Barta's bound for the XXZ model on a polyhedron of 4 triangles, 8 quadrilaterals and 4 pentagons

For 18 spins 1/2, H = Σ (−SᵢˣSⱼˣ − SᵢʸSⱼʸ + SᵢᶻSⱼᶻ) over 32 bonds: the path 1–2–…–18, 1–11, 1–13, 2–10, 3–13, 3–14, 4–10, 5–8, 6–14, 6–15, 7–16, 8–17, 9–11, 9–17, 12–18, 15–18. Bound the lowest energy E with total Sᶻ = 0, and the step from E to the lowest energy with Sᶻ = 1.

Bounds are rounded outwards (lower ones down, upper ones up) unless marked “about”. Errors and the step's range come from the printed bounds.

Every exchange element is −1/2, though the graph has odd loops, so E ≥ min Hψ/ψ for any ψ > 0 on the 48,620 configurations with 9 spins down. If a counts antiparallel bonds, ψ = 1 has Hψ/ψ = 8 − a. As a is at most 28 and averages 32×2×9×9/(18×17) = 288/17, −20 ≤ E ≤ −8.941.

Take ψ = tᵃ with t = 1.27. Exchanging an antiparallel bond's spins adds −½t^(the change in a) to the diagonal energy. The worst configuration at 11 of the 22 values of a:
a | configurations | down spins of the worst | Hψ/ψ
28 | 4 | {1,3,5,7,9,10,12,15,17} | −6 − ½(4t⁻² + 8t⁻³ + 8t⁻⁴ + 8t⁻⁵) ≥ −11.942
25 | 104 | {1,3,5,7,9,10,12,15,16} | −4.5 − ½(t³ + 2 + 3t⁻¹ + 4t⁻² + 6t⁻³ + 5t⁻⁴ + 4t⁻⁵) ≥ −11.977
23 | 408 | {1,2,4,6,8,9,12,15,16} | −3.5 − ½(t² + 3t + 1 + 5t⁻¹ + 6t⁻² + 6t⁻³ + t⁻⁴) ≥ −12.197
21 | 2352 | {2,4,6,8,9,11,12,14,15} | −2.5 − ½(t³ + 2t² + 4t + 3 + 2t⁻¹ + 3t⁻² + 3t⁻³ + t⁻⁴ + 2t⁻⁵) ≥ −12.122
19 | 5536 | {1,2,5,6,9,10,12,15,16} | −1.5 − ½(t⁵ + 2t² + 6t + 4 + t⁻¹ + 2t⁻² + t⁻³ + t⁻⁴ + t⁻⁵) ≥ −12.177
17 | 7216 | {4,7…12,14,15} | −0.5 − ½(2t⁵ + t⁴ + t² + 3t + 5 + 3t⁻¹ + 2t⁻²) ≥ −12.118
15 | 5472 | {2,6,7,9,10,11,12,14,15} | 0.5 − ½(2t⁵ + t⁴ + t³ + 3t² + 5t + 3) ≥ −12.224
13 | 2416 | {1,2,6,7,9,10,11,14,15} | 1.5 − ½(3t⁵ + t⁴ + 3t³ + 3t² + 2t + 1) ≥ −12.019
11 | 656 | {1,2,3,6,7,8,13,14,15} | 2.5 − ½(4t⁵ + 2t³ + 3t² + t + t⁻¹) ≥ −9.605
9 | 72 | {1,2,4,5,7…11} | 3.5 − ½(2t⁵ + 2t⁴ + 3t³ + t² + t) ≥ −6.920
7 | 8 | {1…5,10,11,12,13} | 4.5 − ½(5t⁴ + 2t³) ≥ −4.052
The other values of a give at least −12.218, so E ≥ −12.224. Raising t worsens the row a = 15, and lowering it a = 23. Numerically, those values of a hold 0.79% and 8.8% of the true state's weight.

For comparison, H is half the sum of the stars of 3 and 4 bonds around every site, with the minima −(3 + 2)/4 and −(4 + 2)/4, so E ≥ ½(−8×1.25 − 10×1.5) = −12.5.

The eigenvector certifies −11.21779 ≤ E ≤ −11.21778. Barta's and Rayleigh's bounds, each optimized, with parameters counted after symmetry and errors relative to that upper end:
  tᵃ (1 parameter, 0.2 s): −12.215 (8.9%) and −11.047 (1.5%)
  a factor per bond (6 parameters, 0.2 s): −12.095 (7.8%) and −11.060 (1.4%)
  + pairs at distance 2 (15 parameters, 0.3 s): −11.959 (6.6%) and −11.157 (0.54%)
  + all pairs (26 parameters, 0.6 s): −11.752 (4.8%) and −11.184 (0.30%)
Rayleigh's best t is about 1.345, and at its unrounded value Barta's bound is about −15.3.

With 8 spins down, such functions give [−11.582, −10.908]. So by them alone the step lies between −11.582 + 11.184 = −0.398 and −10.908 + 11.752 = 0.844, which doesn't even show its sign. That sector's eigenvector certifies [−10.95124, −10.95123], and the two eigenvectors narrow the difference to [0.26654, 0.26656].